A two-dimensional donor with Rashba and Dresselhaus couplings, in a Zeeman field

In effective atomic units, H = ½p² + 0.75σ_xp_y − 0.25σ_yp_x − 0.25σ_z − 1/r, with Pauli matrices σ. The Rashba and Dresselhaus constants are 0.5 and 0.25, with x along [110]. Enclose E, the lowest level with J_z = L_z + σ_z/2 ≡ −1/2 mod 2, in the 2D continuum.

Bounds, including intermediate ones, are rounded outwards (lower ones down, upper ones up), and each ε up to which W ≥ 0 is proved is rounded down. Gaps and percentages come from the printed numbers.

Without the attraction, H₀ has the lowest band ½p² − √((0.75p_y)² + (0.25p_x)² + 0.25²). At its minimum the spin makes an angle with the field whose cosine is 4/9, and the energy is E₀ = −0.75²/2 − 0.25²/1.125 = −97/288.

Absorbing the coupling into a matrix gauge field costs at most (0.0625 + 0.5625)/2, so the diamagnetic inequality gives E ≥ −2 − 0.3125 − 0.25 = −2.5625. Giving 0.36p² to the attraction puts its lowest level in this sector, n = 1/2, at −2/0.72. Then the band of H₀ − 0.36p² starts at −0.75²/0.56 − 0.28·0.25²/1.125 ≥ −1.021. Together, E ≥ −3.799. From above, the trial function e^(−λr) with n, m, spin = 1/2, 0, ↓ has ⟨H⟩ = 0.5λ² − 2λ + 0.25, and λ = 2 gives E ≤ −1.75.

To prove E ≥ ε, show that H − ε has no negative eigenvalue. For a share t of the kinetic energy, write H − ε = [t(p² + λ²)/2 − 1/r] + W. The bracket is diagonal in the Sturmians, which are Coulomb functions with the common exponent λ and ⟨1/r⟩ = 1. Its entries are tλn − 1, with n = radial nodes + |m| + ½, so only the first few are negative. If W ≥ 0, then W ≥ WP(PWP)⁻¹PW for any projector P (Aronszajn), and with P on a few Sturmians that leaves a finite matrix. For one function φ, with w = ⟨s, Wφ⟩ on each Sturmian s, the determinant changes sign, so that one negative eigenvalue is lifted, if ⟨φ, Wφ⟩ + Σw²/(tλn − 1) < 0. Sturmians left out of a table have w = 0.

Take t = 0.61, λ = 2.2 and ε = −2.24. Then the band of H₀ − 0.305p² starts at −0.75²/0.78 − 0.39·0.25²/1.125 ≥ −0.74283. That is at least ε + tλ²/2 = −0.7638, so W ≥ 0. For the single Sturmian φ with n, m, spin = 1/2, 0, ↓,
  Wφ = [0.429/r − 0.18 + 0.75σ_xp_y − 0.25σ_yp_x − 0.25σ_z]φ.
The table has each operator's element between s and φ at λ = 1. By scaling, w is their sum with the weights −0.18/2.2 ≈ −0.081818, 0.75, −0.25 and −0.25/2.2 ≈ −0.11364, plus 0.429 for s = φ.
s (n, m, spin) | overlap | σ_xp_y | σ_yp_x | σ_z | w | tλn − 1 | w²/(tλn − 1)
1/2, 0, ↓ | 1/2 | 0 | 0 | −1/2 | 0.4449 | −0.329 | −0.6016
3/2, 0, ↓ | −1/2 | 0 | 0 | 1/2 | −0.01591 | 1.013 | 2.5e-4
3/2, 1, ↑ | 0 | √2/4 | √2/4 | 0 | 0.1768 | 1.013 | 0.03086
3/2, −1, ↑ | 0 | −√2/4 | √2/4 | 0 | −0.3536 | 1.013 | 0.1234
The last column and ⟨φ, Wφ⟩ = 0.4449 add up to −0.0022 < 0. That lifts the bracket's only negative entry, so E ≥ −2.24.

A mixture φ = Σ c·s does better, at t = 0.64, λ = 2 and ε = −2.13. Then the band of H₀ − 0.32p² starts at −0.75²/0.72 − 0.36·0.25²/1.125 = −0.80125. That covers ε + tλ²/2 = −0.85. With ⟨X⟩ for ⟨s, Xφ⟩ at λ = 2,
  w = ⟨s, Wφ⟩ = 0.72·n·c + 0.13⟨1⟩ + 0.75⟨σ_xp_y⟩ − 0.25⟨σ_yp_x⟩ − 0.25⟨σ_z⟩.
s (n, m, spin) | c | ⟨1⟩ | ⟨σ_xp_y⟩ | ⟨σ_yp_x⟩ | ⟨σ_z⟩ | w | tλn − 1 | w²/(tλn − 1)
1/2, 0, ↓ | 20 | 4.750 | −1.414 | 0.7071 | −4.750 | 7.768 | −0.36 | −167.6
3/2, 0, ↓ | 1 | −4.250 | 0 | 0 | 4.250 | −0.5350 | 0.92 | 0.31
3/2, 1, ↑ | −1 | −0.7500 | 7.071 | 7.071 | −0.7500 | 2.546 | 0.92 | 7.046
3/2, −1, ↑ | 3 | 2.250 | −7.071 | 7.071 | 2.250 | −4.101 | 0.92 | 18.28
5/2, 0, ↓ | 0 | −0.5000 | 1.414 | −0.7071 | 0.5000 | 1.047 | 2.2 | 0.50
5/2, 1, ↑ | 0 | 0.4330 | 0.6124 | 0.6124 | 0.4330 | 0.2542 | 2.2 | 0.029
5/2, −1, ↑ | 0 | −1.299 | −0.6124 | 0.6124 | −1.299 | −0.4565 | 2.2 | 0.095
5/2, 2, ↓ | 0 | 0 | −0.8660 | 0.8660 | 0 | −0.8660 | 2.2 | 0.34
5/2, −2, ↓ | 0 | 0 | −2.598 | −2.598 | 0 | −1.299 | 2.2 | 0.77
Here Σ cw = 140.0 and the last column sums to −140.2. Their total is negative, so E ≥ −2.13.

Now P takes all Sturmians with n ≤ N. The upper bound is Rayleigh–Ritz's in the same shells, with its own λ, and both are checked in interval arithmetic.
N | functions | λ | t | lower | upper | gap/binding | seconds, given λ
1/2 | 1 | 2.1 | 0.64 | −2.24 | −1.75 | 0.28 | 0.009
3/2 | 4 | 2 | 0.64 | −2.1212 | −2.094 | 0.015 | 0.009
5/2 | 9 | 2 | 0.647 | −2.11357 | −2.1121 | 8.3e-4 | 0.01
9/2 | 25 | 2 | 0.647 | −2.11331838 | −2.1133157 | 1.5e-6 | 0.01
13/2 | 49 | 2 | 0.64 | −2.1133179385 | −2.1133179339 | 2.6e-9 | 0.01
The binding energy obeys 1.7765123783 ≤ E₀ − E ≤ 1.7765123830, and relative gaps use its lower end. The earlier lower bounds fall short of the best upper one by 25% (diamagnetic inequality), 95% (shared kinetic energy), 7.1% (one-function projection) and 0.94% (mixture).

Perturbation theory from −2 adds 0.25 at first order, and −0.3125 (|m| = 1) at second order. Its total, −2.0625, is above the best upper bound by 2.9% of the binding energy.

At N = 5/2 and λ = 2, a small t leaves more Sturmians with tλn < 1, and a large t makes W ≥ 0 fail sooner:
t | 1/(tλ) | W ≥ 0 is proved up to ε = | lower
0.06 | 8.33 | −0.472 | none found
0.2 | 2.50 | −0.797 | −2.127
0.4 | 1.25 | −1.303 | −2.1153
0.647 | 0.773 | −2.111 | −2.11357
0.82 | 0.610 | −3.213 | −3.22

The best Ritz function's moments (uncertified), with the first trial's in brackets, are ⟨1/r⟩ ≈ 3.90 (4.00), ⟨r⟩ ≈ 0.520 (0.500), ⟨σ_xp_y⟩ ≈ −0.843 (0), ⟨σ_yp_x⟩ ≈ 0.230 (0) and ⟨σ_z⟩ ≈ −0.734 (−1.00). The weights of abs(m) = 0, 1 and 2 are 0.8630, 0.1329 and 0.0039, with the rest at higher abs(m).

Other levels, bounded the same way:
sector | level | lower | upper | level − E ≥ | ≤
J_z ≡ 1/2 mod 2 | 1 | −2.5161 | −2.5160 | −0.4028 | −0.4026

The sector's lowest level of H + gσ_z is concave in g, and its slope is the mean ⟨σ_z⟩. So the chords between lower bounds at ±g and E ≤ −2.1133179339 enclose that mean.
g | lower at g | lower at −g | mean ≥ | ≤
0.07 | −2.1655796765 | −2.0629488722 | −0.747 | −0.719
0.007 | −2.1184633238 | −2.1081914435 | −0.7351 | −0.7323
0.0008 | −2.1139050315 | −2.1127310923 | −0.73388 | −0.73355